Ground-state bootstrap of two coupled Kerr oscillators with two-photon driving

Bosonic modes a and b have, with no cut-off on the number of quanta,
  H = a†²a² − (a†² + a²) + b†²b² − (b†² + b²) − (a†b + b†a).
Bound its lowest eigenvalue E₀ on both sides.

Bounds, including derived ones, are rounded outwards (lower ones down, upper ones up). Widths and growth factors come from the printed numbers, and keep two significant digits.

Means are taken in a ground state, averaged over (a, b) → (−a, −b), (a, b) → (b, a) and complex conjugation, so they are real. The equations of motion are
  [a, H] = 2a†a² − 2a† − b
  [b, H] = 2b†b² − a − 2b†
Stationarity, ⟨[O, H]⟩ = 0, gives
  O = a²: 4⟨a†a³⟩ + 2⟨a²⟩ − 4⟨a†a⟩ − 2⟨ab⟩ − 2 = 0
  O = ab: 2⟨a†a²b⟩ + 2⟨b†ab²⟩ − ⟨a²⟩ − 4⟨b†a⟩ − ⟨b²⟩ = 0
  O = b²: 4⟨b†b³⟩ − 2⟨ab⟩ + 2⟨b²⟩ − 4⟨b†b⟩ − 2 = 0
No operator lowers the ground energy, so ⟨O†[H, O]⟩ ≥ 0:
  O = a: −2⟨a†²a²⟩ + 2⟨a²⟩ + ⟨b†a⟩ ≥ 0
  O = a†: 2⟨a†²a²⟩ − 2⟨a²⟩ + 4⟨a†a⟩ − ⟨b†a⟩ ≥ 0
  O = a†a: 4⟨a²⟩ + ⟨b†a⟩ ≥ 0
  O = a†b: 2⟨a†²b†a²b⟩ − 2⟨a†b†²ab²⟩ + ⟨a†b†a²⟩ − 2⟨b†a²b⟩ + 2⟨a†ab²⟩ + 4⟨a†b†ab⟩ − ⟨b†²ab⟩ − 2⟨b†²b²⟩ + ⟨b†a⟩ + 2⟨b²⟩ ≥ 0

By themselves, squares O†O with O above degree 2 add nothing, since their leading terms can't cancel. They count in the rows that impose both ⟨O†O⟩ ≥ 0 and ⟨O†[H, O]⟩ ≥ 0. The table has the least and greatest ⟨H⟩ that the constraints allow, for all O up to a degree, from exactly checked semidefinite duals. The width between them is relative to 0.123, the best upper bound's gain over the best coherent state, whose energy is about −4.5.

constraints | free moments | lower | upper | width | seconds
squares only | 15 | −4.708 | none | — | 0.05
both, degree 2 | 21 | −4.707 | −1.341 | 27 | 0.1
both, degree 3 | 44 | −4.651 | −3.907 | 6.0 | 0.4
both, degree 4 | 78 | −4.6225230 | −4.6182 | 0.035 | 2
both, degree 5 | 125 | −4.622521505 | −4.6205 | 0.016 | 13

A trial state with 30 oscillator states a mode gives E₀ ≤ −4.622521504. With constraints left out at degree 4, each bound's distance from the opposite end of the best interval, [−4.622521505, −4.622521504], grows by the factor in brackets:

restriction | lower | upper
O above degree 2 only annihilates | −4.661 (×26000) | −3.629 (×230)
O above degree 2 has at most one creation operator | −4.62284 (×210) | −4.598 (×5.7)
no O above degree 2 mixes modes | −4.6248 (×1500) | −4.487 (×31)
⟨O†[H, O]⟩ ≥ 0 only to degree 3, stationarity kept | −4.6225230 (×1.0) | −4.6182 (×1.0)
⟨O†O⟩ only to degree 3 | −4.6269 (×2900) | −4.573 (×11)

With ⟨H⟩ at most the trial state's energy, the constraints bound other means, beside uncertified values.

mean of | certified at degree 4 | an optimum with squares only
a†a | [1.60377, 1.60379] | 1.63
a†²a² | [2.21669, 2.21671] | 2.18
a†² + a² | [2.93954, 2.93956] | 2.92
a†b + b†a | [3.17681, 3.17683] | 3.23
a†b† + ab | [3.10973, 3.10975] | 3.09
a†b†ab | [2.50520, 2.50522] | 2.48

The best coherent state, rounded to a = 1.2 and b = 1.2, gives E₀ ≤ −4.492. The ratio ⟨a†²a²⟩/⟨a†a⟩² is in [0.8618, 0.8619], so the number distribution is narrower than Poisson's. The covariance of a†a and b†b is negative, in [−0.06695, −0.06685].